A spin glass with local fields on the square lattice, repeating every 36 sites

The infinite square lattice consists of the integer points (x, y), with metric R² = x² + y². Spins σ = ±1 have H = −Σ J σσ′ − Σ η σ, with bonds on the pairs at R² = 1. The couplings have periods (6,0) and (0,6). Counting x from 0 along each row, the rows y = 0 to 5 of a cell are abcdef, ghijkl, mnopqr, stuvwx, yzABCD, FGKLMN. Two letters name a bond, which may cross into the next cell. Unless listed, J = 1 and η = 0.

Sample 1: J = −1 on ab, aF, bh, io, yz, BL; η = −1 on d, k; η = 1 on h, s, B, F; η = 2 on a, N.
Sample 2: J = −1 on af, aF, bc, cK, ek, fl, fN, gl, ou, qw, rx, wx, wC, BL, GK, LM; η = −1 on n, p, t, v, z, A, G, M; η = 1 on b, i, N; η = −2 on f, j; η = 2 on l, y, D, F, L.
Sample 3: J = −1 on aF, ij, jp, mr, sy, vB, yz; η = 1 on h, m, q, u, B; η = −2 on f, n, o, p, K; η = 2 on w, G, M.
Sample 4: J = −1 on bh, cd, dj, hi, kl, kq, nt, xD, AK, FG, KL; η = −1 on e, y; η = −2 on c, i, p, q, M; η = 2 on d, l, r, G, K.

Bound each sample's ground-state energy per cell, E₀, over all configurations of the infinite lattice.

Per cell, E = −S + 2W, where S is the sum of the strengths |J| and |η|, and W is that sum over the broken (positive) terms. A loop with a negative product of J, or a path [a…b] with a negative product of J and its two end fields, must break one of these terms. If such loops and paths are weighted so that those through each term add to at most its strength, their total weight is at most W. Those tried here repeat no letter, paths have at most 6 terms, and loops must close in the infinite lattice.

Sample 1 has S = 82. Its shortest candidate has 3 terms ([aF]), and the best weights give W ≥ 1. Breaking aF in every cell would pay for it, but gives bcih no break. Allowing up to 4, 5 terms (10, 31 candidates) gives 5, 8.
The certificate puts weight 1 on bcih, ijpo, stzy, ABLK, [aFN], [abGF], [defN], [hglk]. So E₀ ≥ −82 + 2·8 = −66.
Setting σ = +1 on the whole cell breaks ab, aF, bh, io, yz, BL, d, k (a single letter is a field), so W = 8 and E₀ = −66. The shortest loops and paths proved 13% of W.

Sample 2 has S = 97. Its shortest candidates have 3 terms ([FG], [MN], [bG], [ij], [yz]), and the best weights give W ≥ 4. Breaking ij, yz, MN, G in every cell would pay for these, but gives abGF no break. Allowing up to 4, 5 terms (50, 137 candidates) gives 16, 18.
The certificate puts weight 1 on [bG], [yz], afNF, bcih, glrm, nout, qrxw, vwCB, ABLK, [jdL], [DCM], [LMN], [fekj], [ijpv], [lkqp], [nmsy], [tsxD], [AzGF]. So E₀ ≥ −97 + 2·18 = −61.
Setting σ = +1 only on k, l, r, w, y, D, F, K, L, N breaks af, bc, dL, jk, kq, mr, ou, qr, sy, vw, xD, yz, AK, CD, FG, MN, b, i, so W = 18 and E₀ = −61. The shortest loops and paths proved 22% of W. A ground state can break terms with spare strength only at zero density, and here these are ab, ag, cd, cK, de, eM, fl, gh, hn, io, op, tz, uv, uA, yD, yF, DN, GK, f, l, F.

Sample 3 has S = 93. Its shortest candidates have 3 terms ([GK], [hn], [mn], [ou], [pq]), and the best weights give W ≥ 5. Breaking hn, mn, ou, pq, GK in every cell would pay for these, but gives abGF no break. Allowing up to 4, 5 terms (34, 71 candidates) gives 14, 16.
The certificate puts weight 1 on [mn], [ou], [GK], afNF, cdji, glrm, sxDy, uvBA, yzGF, [feM], [hio], [pvw], [pqw], [KLM], [flkq], [nhbG]. So E₀ ≥ −93 + 2·16 = −61.
Setting σ = +1 only on d, e, j, k, q, r, w, x, y, B, C, D, F, G, L, M, N breaks bG, cd, ef, fN, kl, lr, pq, sx, vw, zG, AB, GK, KL, h, m, u, so W = 16 and E₀ = −61. The shortest loops and paths proved 31% of W.

Sample 4 has S = 94. Its shortest candidates have 3 terms ([cK], [de], [qr]), and the best weights give W ≥ 3. Breaking cK, de, qr in every cell would pay for these, but gives abhg no break. Allowing up to 4, 5 terms (29, 61 candidates) gives 12, 13.
The certificate puts weight 1 on [cK], [de], [qr], abhg, eflk, hion, jkqp, mnts, sxDy, yzGF, [cbG], [dLK], [qwxr]. So E₀ ≥ −94 + 2·13 = −68.
Setting σ = +1 only on d, g, h, l, m, n, r, G, K breaks ag, bG, cK, de, dL, fl, kq, ms, no, qr, rx, xD, zG, so W = 13 and E₀ = −68. The shortest loops and paths proved 23% of W.

All this took 0.3 s, with the cell's loops and paths already listed.